Sum-rule bounds on the polarizability of BH₂⁻

BH₂⁻ lies in the yz plane, with z pointing from B along the bisector of its two equal bonds. It has B–H = 1.28 Å and ∠HBH = 97°. Ĥ is the Coulomb Hamiltonian of 6 electrons (2 more are frozen) in 6 orbitals: 2a₁² 1b₂² 3a₁² of Hartree–Fock (RHF) in aug-cc-pVDZ, and the 3 virtual combinations spanning their coupled response to an electric field along x. Its rounded integrals define a finite-basis problem, not the continuum one. Energies are in Eh, with totals counted from E(RHF) = −25.713 Eh. The Fock levels are 2a₁ −0.421, 1b₂ −0.205 (61% on H), 3a₁ −0.032, v₁ 0.221, v₂ 0.529 and v₃ 0.601. Percentages are uncertified weights of orbitals on sets of like atoms and, below, of vectors in excitations i → a of the RHF determinant (only the largest are listed).

ψ is the lowest of 52 ¹A₁ states (in C₂v). An excited state n, at ω above it, has strength s = |⟨n|X|ψ⟩|², where X sums the electrons' coordinates. Bound α_xx = 2Σs/ω in atomic units, from the sums m_k = Σsωᵏ, which are expectation values in ψ, and a sharp floor under ω. Bounds are rounded outwards. Widths are taken from the printed bounds; other table entries, intermediate steps and diagnostics use unrounded values.

X takes ψ into 43 excited ¹B₁ states, as 38% 3a₁ → v₁, 27% 1b₂ → v₂ and 17% 2a₁ → v₁. The lowest (99% 3a₁ → v₁) has ω ≥ Δ = 0.075. Both ψ and Δ come from an untimed diagonalization, and are then verified. The sums are m₀ = 4.93479, m₁ = 1.83094, m₂ = 0.915266 and m₃ = 0.503887. Putting every ω at Δ gives Unsöld's α_xx ≤ 2m₀/Δ = 9.8696/0.075 ≈ 132. The mean is a₁ = m₁/m₀ = 0.37103, so by convexity α_xx ≥ 9.8696/0.37103 ≈ 26.6. With the variance b₁² = m₂/m₀ − a₁² ≈ 0.04781, the worst case is a 2×2 matrix with elements a₁, b₁ and a* that has one level at Δ. That needs a* = 0.075 + 0.04781/(0.37103 − 0.075) ≈ 0.2365, so α_xx ≤ 9.8696/(0.37103 − 0.04781/0.2365) ≈ 58.5. From m₃ the true element is a₂ ≈ 0.3253, and 9.8696/(0.37103 − 0.04781/0.3253) ≈ 44.0 is a lower bound again. In general the sums through m_2k fix k Lanczos steps, and α_xx = 2m₀/(a₁ − b₁²/(a₂ − b₂²/…)). As the derivatives of 1/ω alternate in sign, this is too low when cut off after a_k (Gauss), and too high when closed by the a* that puts a pole at Δ (Radau):
k | a_k | b_k | a* | α_xx ≥ | ≤ | width/middle
1 | 0.3710 | 0.2187 | 0.2365 | 26.6 | 58.5 | 75%
2 | 0.3253 | 0.2206 | 0.6227 | 44.0 | 55.6 | 23%
3 | 0.6747 | 0.2553 | 1.328 | 54.1 | 55.5 | 2.6%
4 | 1.707 | 0.4263 | 0.5552 | 55.15 | 55.43 | 0.51%
5 | 1.155 | 0.6891 | 0.8673 | 55.26 | 55.40 | 0.25%
6 | 1.580 | 0.5227 | 0.4585 | 55.313 | 55.366 | 0.096%
7 | 2.198 | 0.7779 | 0.4229 | 55.319 | 55.336 | 0.031%

The 7 steps take 0.7 ms. At k = 2, Gauss puts the rounded strengths 2.211 at 0.128 and 2.724 at 0.568, and Radau 1.577 at 0.075, 2.937 at 0.473 and 0.421 at 0.772. The uncertified spectrum's main lines are 1.57 at 0.075 (99% 3a₁ → v₁), 1.19 at 0.454 (99% 2a₁ → v₁) and 1.36 at 0.510 (98% 1b₂ → v₂). Radau's pole at Δ gives 76% of its bound, and the real level 75% of α_xx. The upper side has 2.1% of the unrounded slack. The oscillator strengths sum to 2m₁ = 3.66, against 6 active electrons.

For comparison, coupled Hartree–Fock with all electrons and all of aug-cc-pVDZ gives α_xx = 55.4 (uncertified). At a frequency ν < 0.075, 2/ω becomes 1/(ω − ν) + 1/(ω + ν). At k = 7, the ν² coefficient of α_xx lies in [7390, 7415], and α_xx(ν) in:
ν | k = 1 | k = 2 | k = 7
0.022 | [26.6, 62.9] | [45.1, 59.6] | [59.226, 59.257]
0.045 | [26.9, 84.7] | [48.9, 79.4] | [78.47, 78.66]
0.068 | [27.5, 273.3] | [57.6, 250.1] | [235.9, 244.6]

Changing B–H from 1.28 Å, with new orbitals:
B–H | Δ | m₀ | a₁ | b₁ | α_xx at k = 1 | at k = 7
1.10 Å | 0.061 | 4.085 | 0.2718 | 0.245 | [30.0, 83.2] | [81.9238, 81.9260]
1.50 Å | 0.093 | 5.819 | 0.3997 | 0.129 | [29.1, 40.6] | [38.5941, 38.6016]

So α_xx falls at each step from 1.10 Å to 1.50 Å.